Classical Heisenberg spins on the trillium lattice, with J₁, J₂, J₃ and J₄

The infinite trillium lattice has sites (2,1,−1), (0,0,0), (−1,2,1), (1,−1,2), repeated with periods (4,0,0), (0,4,0) and (0,0,4), with metric R² = x² + y² + z². Each site has a classical unit vector S in three dimensions, and H = Σ J Sᵢ·Sⱼ, counting each pair once, with couplings labelled by symmetry class.

class | R² | example | pairs per site
1 | 6 | (2,1,−1) to (0,0,0) | 3
2 | 14 | (0,0,0) to (3,2,1) | 6
3 | 16 | (0,0,0) to (4,0,0) | 3
4 | 22 | (0,0,0) to (−3,3,2) | 3

Bound the ground-state energy per site, E₀, for (J₁, J₂, J₃, J₄) = (8, −1, 1, 1), (−12, 3, −7, −2), (−6, 3, −3, 2) and (−8, 3, 7, 2).

Decimal bounds are rounded outwards (lower ones down, upper ones up). Gaps come from the printed bounds.

The Luttinger–Tisza method relaxes |S| = 1 on every site to ⟨|S|²⟩ = 1 on average. The energy is then a quadratic form in Fourier modes, so E₀ ≥ min λ(k), where λ is the lowest eigenvalue of Λ = ½ Σ J e^(ik·r), summed over the separations r from one sublattice to another. Here k·r = ux + vy + wz, and the sublattices are those of (0,0,0), (1,−1,2), (2,1,−1) and (−1,2,1). The nonzero upper entries are
Λ₁₁ = Λ₂₂ = Λ₃₃ = Λ₄₄ = J₃(cos 4u + cos 4v + cos 4w)
Λ₁₂ = (1/2)J₁(e^(i(u−v+2w)) + e^(i(u−v−2w))) + (1/2)J₂(e^(i(u+3v+2w)) + e^(i(u+3v−2w)) + e^(i(−3u−v+2w)) + e^(i(−3u−v−2w))) + (1/2)J₄(e^(i(−3u+3v+2w)) + e^(i(−3u+3v−2w)))
Λ₁₃ = (1/2)J₁(e^(i(2u+v−w)) + e^(i(−2u+v−w))) + (1/2)J₂(e^(i(2u+v+3w)) + e^(i(2u−3v−w)) + e^(i(−2u+v+3w)) + e^(i(−2u−3v−w))) + (1/2)J₄(e^(i(2u−3v+3w)) + e^(i(−2u−3v+3w)))
Λ₁₄ = (1/2)J₁(e^(i(−u+2v+w)) + e^(i(−u−2v+w))) + (1/2)J₂(e^(i(3u+2v+w)) + e^(i(3u−2v+w)) + e^(i(−u+2v−3w)) + e^(i(−u−2v−3w))) + (1/2)J₄(e^(i(3u+2v−3w)) + e^(i(3u−2v−3w)))
Λ₂₃ = (1/2)J₁(e^(i(u+2v+w)) + e^(i(u−2v+w))) + (1/2)J₂(e^(i(u+2v−3w)) + e^(i(u−2v−3w)) + e^(i(−3u+2v+w)) + e^(i(−3u−2v+w))) + (1/2)J₄(e^(i(−3u+2v−3w)) + e^(i(−3u−2v−3w)))
Λ₂₄ = (1/2)J₁(e^(i(2u−v−w)) + e^(i(−2u−v−w))) + (1/2)J₂(e^(i(2u+3v−w)) + e^(i(2u−v+3w)) + e^(i(−2u+3v−w)) + e^(i(−2u−v+3w))) + (1/2)J₄(e^(i(2u+3v+3w)) + e^(i(−2u+3v+3w)))
Λ₃₄ = (1/2)J₁(e^(i(u+v+2w)) + e^(i(u+v−2w))) + (1/2)J₂(e^(i(u−3v+2w)) + e^(i(u−3v−2w)) + e^(i(−3u+v+2w)) + e^(i(−3u+v−2w))) + (1/2)J₄(e^(i(−3u−3v+2w)) + e^(i(−3u−3v−2w)))

Symmetric points of the zone, with some exact eigenvalues, are:
k₁ = (0°, 0°, 0°): 3J₃ − J₁ − 2J₂ − J₄ (×3), 3J₁ + 6J₂ + 3J₃ + 3J₄
k₂ = (45°, 0°, 0°)
k₃ = (45°, 45°, 0°): 2J₂ − J₁ − J₃ − J₄ (×2), J₁ − 2J₂ − J₃ + J₄ (×2)
k₄ = (45°, 45°, 45°): −3J₃ (×4)

For (8, −1, 1, 1), in terms of each class's mean C = ⟨Sᵢ·Sⱼ⟩, the energy per site is E = 24C₁ − 6C₂ + 3C₃ + 3C₄ ≥ −36. A squared sum of the spins a, b, c, … of a cluster is never negative, and averaging it over the cluster's symmetry images constrains these means. Brackets give the classes of its pairs. Elaborate squares can do better than simple ones, but are listed only where they match the best bound from λ.
On the tetrahedron a (0,0,0), b (3,2,1), c (1,3,2), d (2,1,3) [bc, bd, cd in class 1; ab, ac, ad in 2], ⟨|b + c + d − a|²⟩ = 4 + 6C₁ − 6C₂, so L₁ = 2 + 3C₁ − 3C₂ ≥ 0.
On the 6-site cluster a (2,1,−1), b (0,0,0), c (0,4,0), d (−1,2,1), e (3,2,1), f (2,1,3) [ab, ae, bd, cd, ef in 1; ac, ad, be, bf, ce, df in 2; af, bc, de in 3; cf in 4], ⟨|a − b − c − d + e + f|²⟩ = 6 + 6C₁ − 12C₂ + 2C₃ − 2C₄, so L₂ = 3 + 3C₁ − 6C₂ + C₃ − C₄ ≥ 0.
On a (1,−1,−2), b (−2,1,−1), c (2,1,−1), d (0,0,0), e (−1,−2,1), f (−1,2,1), g (1,−1,2) [ac, ad, bd, bf, cd, de, df, dg, eg in 1; ab, ae, be, cf, cg, fg in 2; ag, bc, ef in 3; af, bg, ce in 4], ⟨|a + b + c + 2d + e + f + g|²⟩ = 10 + 30C₁ + 12C₂ + 6C₃ + 6C₄, so L₃ = 5 + 15C₁ + 6C₂ + 3C₃ + 3C₄ ≥ 0.
On a (1,−1,−2), b (2,1,−1), c (0,0,0), d (4,0,0), e (−1,2,1), f (3,2,1), g (1,−1,2), k (2,1,3) [ab, ac, bc, bd, bf, ce, cg, df, fk, gk in 1; ad, be, bg, cf, ck, dg, dk, eg, ek, fg in 2; ag, bk, cd, ef in 3; ae, af in 4; ak, de in a further class 5, with R² = 30], ⟨|a + b + c + d + e + f − g − k|²⟩ = 8 + 12C₁ − 8C₂ + 4C₄, so L₄ = 2 + 3C₁ − 2C₂ + C₄ ≥ 0. So E + 12 = (5/2)L₁ + (3/8)L₂ + (7/8)L₃ + (3/4)L₄ ≥ 0.
In floating point, λ = −4, −8.8995, −12, −3 at the symmetric points. The least found is −12, at k₃.
Coplanar spins at azimuth k·r + φ on the site at r (one φ for each sublattice), with k = (0°, 45°, −45°), φ = (0°, 180°, 90°, 0°), all at polar angle 90° (as whenever none is given), have C = (−1/3, 1/3, −1/3, −1/3) and E = −12. So E₀ = −12. Relative to the size of the upper bound, the gaps were 200% (bonds) and 0 (squares). The lower bound used only ⟨|S|²⟩ = 1, so it holds for every mode. The uniform mode has eigenvalue 24, so at magnetization M, E ≥ −12 + 36M², and a field h ≥ 72, which adds −hM, saturates the spins.

For (−12, 3, −7, −2), E = −36C₁ + 18C₂ − 21C₃ − 6C₄ ≥ −81.
On (0,0,0), (4,0,0), (3,2,1) [bc in 1; ac in 2; ab in 3], ⟨|a − 2b + c|²⟩ = 6 − 4C₁ + 2C₂ − 4C₃, so L₅ = 3 − 2C₁ + C₂ − 2C₃ ≥ 0.
On the tetrahedron a (1,3,−2), b (2,1,−1), c (0,0,0), d (4,0,0) [ab, bc, bd in 1; ac in 2; cd in 3; ad in 4], ⟨|b + d − a − c|²⟩ = 4 − 2C₁ + 2C₂ − 2C₃ − 2C₄, so L₆ = 2 − C₁ + C₂ − C₃ − C₄ ≥ 0.
On the tetrahedron a (2,1,−1), b (0,0,0), c (3,2,1), d (1,−1,2) [ab, ac, bd in 1; ad, bc, cd in 2], ⟨|a − b − c + d|²⟩ = 4 − 6C₁ + 2C₂, so L₇ = 2 − 3C₁ + C₂ ≥ 0. So E + 45 = 6L₅ + 6L₆ + 6L₇ + 3(1 − C₃) ≥ 0.
Here λ = −45, −21.1421, −13, 21 at the symmetric points. The least found is −45, at k₁.
Collinear spins with k = (0°, 0°, 0°), φ = (0°, 0°, 0°, 0°) have C = (1, 1, 1, 1) and E = −45. So E₀ = −45. The gaps were 80% (bonds) and 0 (squares).

For (−6, 3, −3, 2), E = −18C₁ + 18C₂ − 9C₃ + 6C₄ ≥ −51.
On the tetrahedron a (0,0,0), b (4,0,0), c (3,2,1), d (1,3,2) [bc, cd in 1; ac, ad in 2; ab in 3; bd in 4], L₈ = ⟨|2b + d − a − c|²⟩ = 7 − 6C₁ − 4C₃ + 4C₄ ≥ 0.
On a (3,2,−3), b (1,−1,−2), c (1,3,−2), d (0,0,0), e (4,0,0), f (3,2,1) [ac, bd, ef in 1; ab, ae, be, cd, cf, df in 2; af, bc, de in 3; ad, bf, ce in 4], ⟨|a + b + c + d + e + f|²⟩ = 6 + 6C₁ + 12C₂ + 6C₃ + 6C₄, so L₉ = 1 + C₁ + 2C₂ + C₃ + C₄ ≥ 0.
On the tetrahedron a (0,0,0), b (4,0,0), c (3,−2,1), d (1,−1,2) [ad, bc, cd in 1; ac, bd in 2; ab in 3], ⟨|a − b + c − d|²⟩ = 4 − 6C₁ + 4C₂ − 2C₃, so L₁₀ = 2 − 3C₁ + 2C₂ − C₃ ≥ 0.
On the tetrahedron a (0,0,0), b (4,0,0), c (3,−2,1), d (2,1,3) [bc in 1; ac, ad, bd, cd in 2; ab in 3], L₁₁ = ⟨|2a − b + c + d|²⟩ = 7 − 2C₁ + 8C₂ − 4C₃ ≥ 0. So E + 223/10 = L₈ + 2L₉ + (21/5)L₁₀ + (7/10)L₁₁ ≥ 0.
Here λ = −11, −14.3137, −7, 9 at the symmetric points. The least found is −18.9758, at k = (23.9°, 0°, 0°). A grid of N steps along each reciprocal period misses at most B(2π/N)²/8, where B sums bounds on Λ's second derivatives in those phases. With B = 159/4, the grids N = 8, 64, 8192 (refined only where needed, in interval arithmetic) have the least λ = −18.9491, −18.9758, −18.975797, and so prove E₀ ≥ −22.1, −19.024, −18.9758, in 1 s.
Coplanar spins with k = (23.9°, 0°, 0°), φ = (0°, −90°, 180°, 90°) have C = (0.04619, −0.40533, 0.63414, −0.85686) and E ≤ −18.9757. So −18.9758 ≤ E₀ ≤ −18.9757. The gaps were 169% (bonds), 18% (squares) and 0.00053% (Luttinger–Tisza, all from the grid and rounding).

For (−8, 3, 7, 2), E = −24C₁ + 18C₂ + 21C₃ + 6C₄ ≥ −69.
On the tetrahedron a (2,1,−1), b (0,0,0), c (4,0,0), d (2,1,3) [ab, ac in 1; bd, cd in 2; ad, bc in 3], ⟨|a + b + c + d|²⟩ = 4 + 4C₁ + 4C₂ + 4C₃, so L₁₂ = 1 + C₁ + C₂ + C₃ ≥ 0.
On a (2,1,−1), b (0,0,0), c (4,0,0), d (1,−1,2), e (1,3,2) [ab, ac, bd in 1; ad, ae, be, cd in 2; bc, de in 3; ce in 4], L₁₃ = ⟨|a − b − c + d + e|²⟩ = 5 − 6C₁ + 4C₃ − 2C₄ ≥ 0.
On a (1,−1,−2), b (1,3,−2), c (2,1,−1), d (0,0,0), e (4,0,0) [ac, ad, bc, cd, ce in 1; ae, bd in 2; ab, de in 3; be in 4], L₁₄ = ⟨|a + b − c + d + e|²⟩ = 5 − 6C₁ + 4C₂ + 4C₃ + 2C₄ ≥ 0. So E + 51/2 = 3L₁₂ + (3/4)L₁₃ + (15/4)L₁₄ ≥ 0.
Here λ = 21, −7.1421, −19, −21 at the symmetric points. The least found is −23.7383, at k = (37.9°, 37.9°, 37.9°). With B = 54, the grids N = 8, 64, 8192 have the least λ = −23.5419, −23.7376, −23.73825, and so prove E₀ ≥ −27.8, −23.803, −23.7383, in 3 s. The eigenvector there would need |S|² = (1.81, 0.73, 0.73, 0.73) on the sublattices.
Coplanar spins with k = (57.7°, 45°, 45°), φ = (0°, 180°, 180°, 90°) have C = (0.14298, −0.14298, −0.87734, 0.14298) and E ≤ −23.5714. So −23.7383 ≤ E₀ ≤ −23.5714. The gaps were 193% (bonds), 8.2% (squares) and 0.71% (Luttinger–Tisza).